Branching on symmetry in a 2-RDM bound: 6 electrons in 6 orbitals of the molecule C=C=C=C=O with its C1–C2 bond stretched to 2.65 Å

The molecule C₄H₂O (SMILES C=C=C=C=O, with its heavy atoms numbered from the left), with its C1–C2 bond stretched from 1.30 to 2.65 Å. It lies in the yz plane. Bond lengths in Å: C2–C3, C3–C4 1.27. We keep 6 electrons in 6 localized RHF/6-31G* orbitals, and freeze the other 28. Filled in the mean field: 1 = sp(C2), 2 = πy(C2–C3–C4), 3 = px(C1). Empty: 4 = πx*(C2–C3), 5 = πy*(C2–C3), 6 = pz(C1).

H = Σ h_pq E_pq + ½ Σ (pq|rs)(E_pq E_rs − δ_qr E_ps), where E_pq = a_p†a_q + b_p†b_q, and a and b annihilate up and down electrons. Our bounds are for this finite model, defined by these rounded integrals, with h_pq = h_qp, (pq|rs) = (qp|rs) = (rs|pq) and all others zero. All energies are in millihartree.
h11 = −2265, h22 = −1838, h33 = −1560, h44 = −1843, h55 = −1804, h66 = −1706, h16 = −56, h25 = −199, h34 = −35
(11|11) = 631, (11|22) = 314, (11|33) = 236, (11|44) = 493, (11|55) = 493, (11|66) = 300, (22|22) = 452, (22|33) = 140, (22|44) = 385, (22|55) = 413, (22|66) = 161, (33|33) = 533, (33|44) = 184, (33|55) = 179, (33|66) = 512, (44|44) = 527, (44|55) = 483, (44|66) = 222, (55|55) = 530, (55|66) = 218, (66|66) = 630
(12|12) = 14, (13|13) = 3, (14|14) = 70, (15|15) = 70, (16|16) = 32, (24|24) = 10, (25|25) = 100, (26|26) = 1, (34|34) = 6, (36|36) = 32, (45|45) = 23, (46|46) = 4, (56|56) = 4
(11|16) = 78, (11|25) = 113, (11|34) = 22, (22|16) = 36, (22|25) = −48, (22|34) = 19, (33|16) = −49, (33|25) = 25, (33|34) = −37, (44|16) = 66, (44|25) = 54, (44|34) = 26, (55|16) = 67, (55|25) = 65, (55|34) = 24, (66|16) = −59, (66|25) = 37, (66|34) = −31
(12|15) = 29, (12|26) = 3, (12|56) = 6, (13|14) = 8, (13|36) = −6, (13|46) = 2, (14|36) = −2, (14|46) = 16, (15|26) = 6, (15|56) = 15, (16|25) = 19, (16|34) = 10, (23|24) = 1, (23|45) = 1, (24|35) = 1, (24|45) = 6, (25|34) = 3, (26|56) = 1, (35|45) = 2, (36|46) = −3

We want a narrow window on the energy E of the lowest singlet. Does symmetry help more than further positivity conditions? The variational 2-RDM (two-electron reduced density matrix) lower bound, or bootstrap, is a semidefinite program. Its unknowns are the one- and two-body moments (expectation values), and it minimizes ⟨H⟩ under conditions that the true state meets. The moments that it finds, the minimizer, need not be those of any state. They can be taken real, and averaged over spin rotations and the changes of orbitals' signs that leave H unchanged. We start with the sum rules ⟨N⟩ = 6, ⟨E_pq N⟩ = 6⟨E_pq⟩ and ⟨S²⟩ = 0, and with ⟨O†O⟩ ≥ 0 for every O that removes two electrons (the P condition), adds two (Q) or moves one (G). Our plan from the start is to branch on a symmetry. In the first step we compare that with some cheap conditions, and then we set a target for the gap. At each later step we try further conditions, going on to larger ones, up to a limit, if none gains much. We shortlist them by their results, and from that list keep the cheapest that meets the target, or else the cheapest that gains at least nine tenths as much as the best.

For orbital 1, say, α1 = a1†a1, β1 = b1†b1, α1′ = 1 − α1, n1 = E11, m1 = 2 − n1, S1 is its spin, and z1, s1 and d1 project on zero, single and double occupation. A configuration lists the number of electrons in each orbital. The upper bound comes from a trial state, here the lowest singlet eigenvector, at −7021.292. Its main configurations, with their weights rounded down, are 222000 86.6%, 220002 9.2%, 202020 1.0%, 121101 1.0%, 022200 0.59%, 022020 0.51%. Numbers are computed in floating point unless they are called proved. Proved bounds are rounded outwards. Unproved energies and gains can be off by 1 in their last digit, as we round them so that they add up. Working uses the printed numbers, an expectation value given without working uses the unrounded moments, and a 0 may be a small number rounded.

Step 1. P, Q and G give −7035.242, which leaves a gap of 13.950. We show a few of the moments, rounded, in units of 10⁻³. We mostly pick ones that differ a lot from the trial state's, or that a test below depends on.
moment | meaning | trial state | minimizer
m3 | holes in px(C1) | 203 | 278
n4 | electrons in πx*(C2–C3) | 27 | 91
m2n4 | holes in πy(C2–C3–C4) times electrons in πx*(C2–C3) | 2 | 70
m2n5 | holes in πy(C2–C3–C4) times electrons in πy*(C2–C3) | 53 | 110
S3·S4 | spin correlation of px(C1) and πx*(C2–C3) | −9 | −57
E61 | an electron from sp(C2) to pz(C1) | −33 | −113
E52² | a pair from πy(C2–C3–C4) to πy*(C2–C3) | −219 | −278
Against the trial state, the minimizer changes the terms of H that move no electrons by +19.47. Among the others, it saves most on moving an electron from sp(C2) to pz(C1) (−7.49), then a pair from πy(C2–C3–C4) to πy*(C2–C3) (−5.89), then a pair from sp(C2) to πx*(C2–C3) (−4.94).
With K = n4 + n5 + n6 electrons excited, ⟨K(K − 1)⟩/⟨K⟩ would be 1 for double excitations alone. It is 1.09 in the trial state and 1.63 in the minimizer, whose excitations come in larger bunches.

To find the numbered tests, we scan thousands of simple inequalities at the minimizer, and pick a few that it breaks, favouring short ones with a large estimated gain. For contrast, we sometimes add one that it meets.

(1) X = β4 + α5 − α2′ takes integer values, so X(X − 1) ≥ 0.
⟨½X(X − 1)⟩ = ⟨α2′ − α2′β4 − α2′α5 + β4α5⟩ = 29 − 21 − 28 + 9 = −11, which is impossible. The trial state gives 0.2.

Erdahl's T1 condition is ⟨O†O + OO†⟩ ≥ 0 for any sum O of products of three annihilators. The three-body terms cancel. T2 is like T1, but for products of a creator followed by two annihilators. Braces limit O to some orbitals. Three sets in braces give the orbitals for each of O's three factors. Doublet or quartet limits O to that spin. We can ask that a few orbitals have a positive reduced density matrix, with only the electron numbers and spins that the other orbitals can complete. Its higher moments are new unknowns, shared with any other condition on those orbitals.
A condition's cost is its number of Lagrange multipliers: one for an equation or inequality, and r(r + 1)/2 for each spin block with r rows, which makes 2034 for P, Q and G. Its least eigenvalue is that of its matrix at the current minimizer, in the moments' units, with a row for each distinct product of operators. Its gain is the rise in the bound when we add it and solve again. A density matrix has a row for each allowed state. Higher moments are chosen to make the least eigenvalue as large as possible, even where kept conditions share them.
To search for good orbitals for a type of condition, we estimate the gains of many choices, solve with up to three of the most promising, and list the best. Other candidates may just take the orbitals of a numbered test. In all we solve with 10 conditions, and list 5.
condition | cost | least eigenvalue | gain
T1 on {4}{1,2}{2,5} | 34 | −19 | 4.033
quartet T2 on {3,4,6} | 45 | −14 | 2.917
(1) for every choice of orbitals | 60 | – | 2.265
density matrix of {2,4,5} | 105 | −1.5 | 4.682
T2 on {1,2,5,6}†{2}{1,5} | 172 | −18 | 3.297

Now consider symmetry. Every term of H changes the number of electrons in {3,4}, {2,5} or {1,6} by an even amount, so an eigenstate can be taken to have a definite parity there, which is that of the number of singly occupied orbitals.
{3,4} is even in the trial state, which requires −s3 + s4 = 0. The minimizer has ⟨−s3 + s4⟩ = −114 + 58 = −56, which shows that it mixes in the other parity.
{2,5} is even in the trial state, which requires s2 − s5 = 0. The minimizer has ⟨s2 − s5⟩ = 13 − 17 = −4, which shows that it mixes in the other parity.
{1,6} is even in the trial state, which requires s1 − s6 = 0. The minimizer has ⟨s1 − s6⟩ = 23 − 69 = −46, which shows that it mixes in the other parity.

We can add the density matrix of such a set with both parities, or branch: solve once with only its even states and once with only its odd ones, and take the lower of the two bounds.
orbitals | both parities | even | odd | gain
{3,4} | −7034.707 | −7033.032 | −7013.809 | 2.210
{2,5} | −7035.242 | −7034.741 | −6895.581 | 0.501
{1,6} | −7034.720 | −7032.935 | −7011.368 | 2.307
As planned, we branch. Going by the table, we pick {1,6}, which gains less than the best of the conditions above, even though we put a low cap on their cost. The density matrix with both parities already gives 0.522 of that gain. Adding all of T1 instead would gain 10.652 at a cost of 2695. The odd branch is already above the trial state, so only the even one needs more work, and its gap is 11.643. We set a target of 3. From now on, a density matrix keeps only the states that can occur in that branch.

Step 2. The unit is now 10⁻⁴.
moment | meaning | trial state | minimizer
n4 | electrons in πx*(C2–C3) | 272 | 832
m3n6 | holes in px(C1) times electrons in pz(C1) | 3916 | 4431
S1·S4 | spin correlation of sp(C2) and πx*(C2–C3) | 20 | 103
S3·S4 | spin correlation of px(C1) and πx*(C2–C3) | −87 | −510
E61 | an electron from sp(C2) to pz(C1) | −325 | −1079
⟨K(K − 1)⟩/⟨K⟩ is 1.68, against 1.09 in the trial state.

The negative eigenvalues of the whole T2 matrix, over spin orbitals, add up to −23773 in those units, with most weight on products of the orbitals 3†15 (5%), 2†16 (4%), 1†23 (4%) and 3†14 (4%).

(2) X = α3′ + β3′ − α6 takes integer values, so X(X − 1) ≥ 0.
⟨½X(X − 1)⟩ = ⟨α6 + α3′β3′ − α3′α6 − β3′α6⟩ = 1232 + 824 − 1073 − 1143 = −160, which is impossible. The trial state gives 16.2.

(3) The spin of πx*(C2–C3) can couple to sp(C2) only while that holds one electron, and S1·S4 is −¾ in a singlet and ¼ in a triplet. So S1·S4 ≤ ¼ s1.
⟨¼ s1 − S1·S4⟩ = ¼(195) − 103 ≈ −54, which is impossible. The trial state gives 13.1.

T2′ extends T2 by letting each of its two squares add its own single annihilators, on any of the same orbitals, to O.
We solve with 11 conditions, and list 7.
condition | cost | least eigenvalue | gain
(2) alone | 1 | – | 1.598
(2) for every choice of orbitals | 30 | – | 1.598
(3) for every choice of orbitals | 30 | – | 1.145
T2 on {3,4} | 39 | −104 | 0.724
T2′ on {4}†{3}{4,6} | 58 | −104 | 1.286
T2′ on {3,4} | 81 | −104 | 0.724
density matrix of {2,4,5} | 105 | −11 | 3.078
We keep the density matrix of {2,4,5}, and the gap falls to 8.565.

Step 3.
moment | meaning | trial state | minimizer
n4 | electrons in πx*(C2–C3) | 272 | 675
z1 | sp(C2) empty | 134 | 243
S1·S4 | spin correlation of sp(C2) and πx*(C2–C3) | 20 | 98
S3·S4 | spin correlation of px(C1) and πx*(C2–C3) | −87 | −337
E61 | an electron from sp(C2) to pz(C1) | −325 | −914
⟨K(K − 1)⟩/⟨K⟩ is 1.57, against 1.09 in the trial state.

The negative eigenvalues of T1 add up to −3475, led by 145 (17%), 236 (14%), 336 (9%) and 156 (8%). Those of T2 add up to −16057, led by 3†15 (6%), 1†23 (5%), 3†14 (4%) and 4†36 (4%).

(4) An orbital that is empty or doubly occupied acts as a spin ½ (Anderson's pseudospin), which adding a pair flips. W = ¼[(n1 − 1)(n2 − 1) + (E12² + E21²)] is a product of the pseudospins of sp(C2) and πy(C2–C3–C4). It is ¼ or −¾ if neither is singly occupied, and otherwise 0. So W ≤ ¼(1 − s1).
⟨¼(1 − s1) − W⟩ = ⟨¼ m2 + ½ z1 − ¼ m1m2 − ½ E21²⟩ = ¼(488) + ½(243) − ¼(454) − ½(231) = 14.5, so it holds. The trial state gives 39.

(5) W = S1·S6 − 2 S1·S4 vanishes unless sp(C2) has an unpaired electron. If only orbital 6 has one too, W ≥ −¾, and if only 4 has, W ≥ −½. If both have, W is −¼ in the quartet and ¼ ± ½√7 in the doublets. So, rounding down, W ≥ −(9/8) s1.
⟨(9/8) s1 + S1·S6 − 2 S1·S4⟩ = (9/8)(164) + (−122) − 2(98) = −133.5, which is impossible. The trial state gives 22.5.

(6) The spin of sp(C2) can't pair fully with πy(C2–C3–C4), px(C1) and pz(C1) at once. They have spin j ≤ 3/2, and its product with a spin ½ is at least −(j + 1)/2. So S1·(S2 + S3 + S6) ≥ −(5/4) s1.
⟨(5/4) s1 + S1·S2 + S1·S3 + S1·S6⟩ = (5/4)(164) + (−56) + (−81) + (−122) = −54, which is impossible. The trial state gives 41. Mixing in 54/95 ≈ 57% of the trial state would repair it, so alone it can close at most that much of the gap.

We solve with 23 conditions, and list 11.
condition | cost | least eigenvalue | gain
(6) alone | 1 | – | 0.398
(4) for every choice of orbitals | 30 | – | 0.000
density matrix of {1,4,6} | 37 | −17 | 0.997
T2 on {1,4} | 39 | −69 | 0.369
quartet T2 on {3,4,6} | 45 | −98 | 0.848
T2 on {1,6}†{4}{1,6} | 46 | −84 | 0.827
T2′ on {1,4} | 81 | −92 | 0.479
density matrix of {1,2,5} | 105 | −6.1 | 1.962
(5) for every choice of orbitals | 120 | – | 0.938
T1 on {1,3,4,6} | 220 | −148 | 2.376
T2 on {1,3,4}†{1,6}{3,4} | 378 | −115 | 1.229
We keep T1 on {1,3,4,6}, and the gap falls to 6.189.

Step 4.
moment | meaning | trial state | minimizer
d5 | πy*(C2–C3) doubly occupied | 184 | 251
m1m2 | holes in sp(C2) times holes in πy(C2–C3–C4) | 36 | 407
m1n5 | holes in sp(C2) times electrons in πy*(C2–C3) | 275 | 602
m1n6 | holes in sp(C2) times electrons in pz(C1) | 217 | 712
E51E62 | electrons from sp(C2) to πy*(C2–C3) and from πy(C2–C3–C4) to pz(C1) | −2 | −771
Against the trial state, the minimizer changes the terms of H that move no electrons by +9.96. Among the others, it saves most on moving two electrons from sp(C2) and πy(C2–C3–C4) to πy*(C2–C3) and pz(C1) (−3.38), then a pair from πy(C2–C3–C4) to πy*(C2–C3) (−2.49), then an electron from sp(C2) to pz(C1) (−2.49).
⟨K(K − 1)⟩/⟨K⟩ is 1.52, against 1.09 in the trial state.

The negative eigenvalues of T2 add up to −10072, led by 1†23 (6%), 3†15 (5%), 2†16 (4%) and 1†25 (4%).

(7) This tests the amplitude for moving two electrons from sp(C2) and πy*(C2–C3) to πy(C2–C3–C4) and pz(C1) with the T1 operators u = b1a4a5, v = a1a4b5, w = b1a2a4 and x = b2a4a6, writing (u,v) for ⟨u†v + vu†⟩.
(u,u) = ⟨β1α4α5 + β1′α4′α5′⟩ = ⟨β1′ − β1′α4 − β1′α5 + α4α5⟩ = 281 − 163 − 166 + 35 = −13, which is already impossible
(v,v) = ⟨α1α4β5 + α1′α4′β5′⟩ = ⟨α1′ − α1′α4 − α1′β5 + α4β5⟩ = 281 − 145 − 166 + 33 = 3
(w,w) = ⟨β1α2α4 + β1′α2′α4′⟩ = ⟨α4 + β1′α2′ − β1′α4 − α2′α4⟩ = 204 + 120 − 163 − 43 = 118
(x,x) = ⟨β2α4α6 + β2′α4′α6′⟩ = ⟨β2′ − β2′α4 − β2′α6 + α4α6⟩ = 216 − 39 − 84 + 103 = 196
(u,v) = ⟨−a1†b5†b1a5⟩ = 31
(u,w) = ⟨a5†a2β1′ − a5†a2α4⟩ = 46 − 26 = 20
(u,x) = ⟨a6†b2†b1a5⟩ = −84
(v,w) = ⟨a1†b5†b1a2⟩ = −33
(v,x) = ⟨−a6†b2†b5a1⟩ = −6
(w,x) = ⟨−a6†b2†b1a2⟩ = −27
For O = 4u − 2v − w + x, (O,O) = 16(−13) + 4(3) + 118 + 196 − 16(31) − 8(20) + 8(−84) + 4(−33) − 4(−6) − 2(−27) = −1264, which is impossible. The trial state gives 631.

(8) W = S2·S5 − 3 S1·S5 vanishes unless πy*(C2–C3) has an unpaired electron. If only orbital 2 has one too, W ≥ −¾, and if only 1 has, W ≥ −¾. If both have, W is −½ in the quartet and ½ ± ½√13 in the doublets. So, rounding down, W ≥ −(11/8) s5.
⟨(11/8) s5 + S2·S5 − 3 S1·S5⟩ = (11/8)(48) + (−31) − 3(47) = −106, which is impossible. The trial state gives 11.6.

We solve with 13 conditions, and list 7.
condition | cost | least eigenvalue | gain
(7) with any coefficients | 10 | −59 | 0.735
T2 on {2,5}†{5}{1,6} | 46 | −83 | 0.945
T2′ on {1,5} | 81 | −60 | 0.338
density matrix of {1,2,5} | 105 | −5.1 | 2.167
(8) for every choice of orbitals | 120 | – | 0.383
quartet T2 on {1,2,5,6} | 300 | −86 | 2.188
T2′ on {1,5,6}†{1,5}{2,5} | 480 | −95 | 1.542
We keep the density matrix of {1,2,5}, and the gap falls to 4.022.

Step 5.
moment | meaning | trial state | minimizer
m1m3 | holes in sp(C2) times holes in px(C1) | 181 | 560
m1n5 | holes in sp(C2) times electrons in πy*(C2–C3) | 275 | 475
m1n6 | holes in sp(C2) times electrons in pz(C1) | 217 | 615
E21E65 | electrons from sp(C2) to πy(C2–C3–C4) and from πy*(C2–C3) to pz(C1) | −85 | −293
E61E52 | electrons from sp(C2) to pz(C1) and from πy(C2–C3–C4) to πy*(C2–C3) | −675 | −1223
⟨K(K − 1)⟩/⟨K⟩ is 1.38, against 1.09 in the trial state.

The negative eigenvalues of T1 add up to −970, led by 145 (13%), 156 (11%), 236 (10%) and 125 (6%). Those of T2 add up to −5599, led by 1†23 (6%), 2†16 (5%), 3†15 (5%) and 6†25 (3%).

(9) This tests the amplitude for moving two electrons from sp(C2) and πy*(C2–C3) to πy(C2–C3–C4) and pz(C1) with the T1 operators u = a1b4a5, v = b1a4a5, w = a2b4a6 and x = b2a4a6.
(u,u) = ⟨α1β4α5 + α1′β4′α5′⟩ = ⟨α1′ − α1′β4 − α1′α5 + β4α5⟩ = 247 − 138 − 115 + 22 = 16
(v,v) = ⟨β1α4α5 + β1′α4′α5′⟩ = ⟨β1′ − β1′α4 − β1′α5 + α4α5⟩ = 247 − 138 − 122 + 30 = 17
(w,w) = ⟨α2β4α6 + α2′β4′α6′⟩ = ⟨α2′ − α2′β4 − α2′α6 + β4α6⟩ = 191 − 29 − 28 + 93 = 227
(x,x) = ⟨β2α4α6 + β2′α4′α6′⟩ = ⟨β2′ − β2′α4 − β2′α6 + α4α6⟩ = 191 − 29 − 36 + 74 = 200
(u,v) = ⟨−a1†b4†b1a4⟩ = 20
(u,w) = ⟨a2†a6†a5a1⟩ = −75
(u,x) = 0
(v,w) = 0
(v,x) = ⟨a6†b2†b1a5⟩ = −71
(w,x) = ⟨−a2†b4†b2a4⟩ = −8
For O = 3u − 3v + w − x, (O,O) = 9(16) + 9(17) + 227 + 200 − 18(20) + 6(−75) − 6(0) − 6(0) + 6(−71) − 2(−8) = −496, which is impossible. The trial state gives 370.

We solve with 23 conditions, and list 11.
condition | cost | least eigenvalue | gain
T2 on {5,6}†{5}{1,2} | 46 | −17 | 0.088
T1 on {4}{1,2}{5,6} | 46 | −26 | 0.132
density matrices of {1,2,6}, {1,3,4} and {1,3,6} | 179 | −6.5 | 0.387
quartet T2 on {1,2,5,6} | 300 | −58 | 0.485
T2 on {1,2,6} | 423 | −28 | 0.061
density matrices of {1,2,5,6} and {1,3,4,6} | 516 | −5.0 | 2.648
T2′ on {1,3,6} | 606 | −11 | 0.095
T1 on {1,2,4,5,6} | 875 | −35 | 0.543
T2′ on {1,5,6}†{2,5}{1,5,6} | 981 | −80 | 0.302
T2′ on {1,2,5,6}†{1,2,5}{1,2,5,6} | 2646 | −89 | 1.190
all of T1 | 2695 | −71 | 1.571
We keep the density matrices of {1,2,5,6} and {1,3,4,6}, and the gap falls to 1.374.

That meets the target. Without branching, the same additions and the density matrix of {1,6} with both parities would leave 1.463. For comparison, the even branch would leave 2.543 with all of T1 at a cost of 2695, or 0.404 with all of T2′ at a cost of 30201.

For the conditions that we kept, the Lagrange multipliers write H as a constant plus terms with nonnegative expectation values (a sum-of-squares certificate, too long to print). Rounding them and the trial state, checking in exact arithmetic and rounding the result outwards proves that the odd branch is at least −7011.368, and that −7022.666 ≤ E ≤ −7021.291.
Evaluating the certificate in the trial state shows where the remaining gap is, rounded so as to add up: 0.034 in P, 0.031 in Q, 0.538 in G, 0.006 in the density matrix of {2,4,5} and 0.765 in the density matrices of {1,2,5,6} and {1,3,4,6}. The other conditions have under 0.001 each.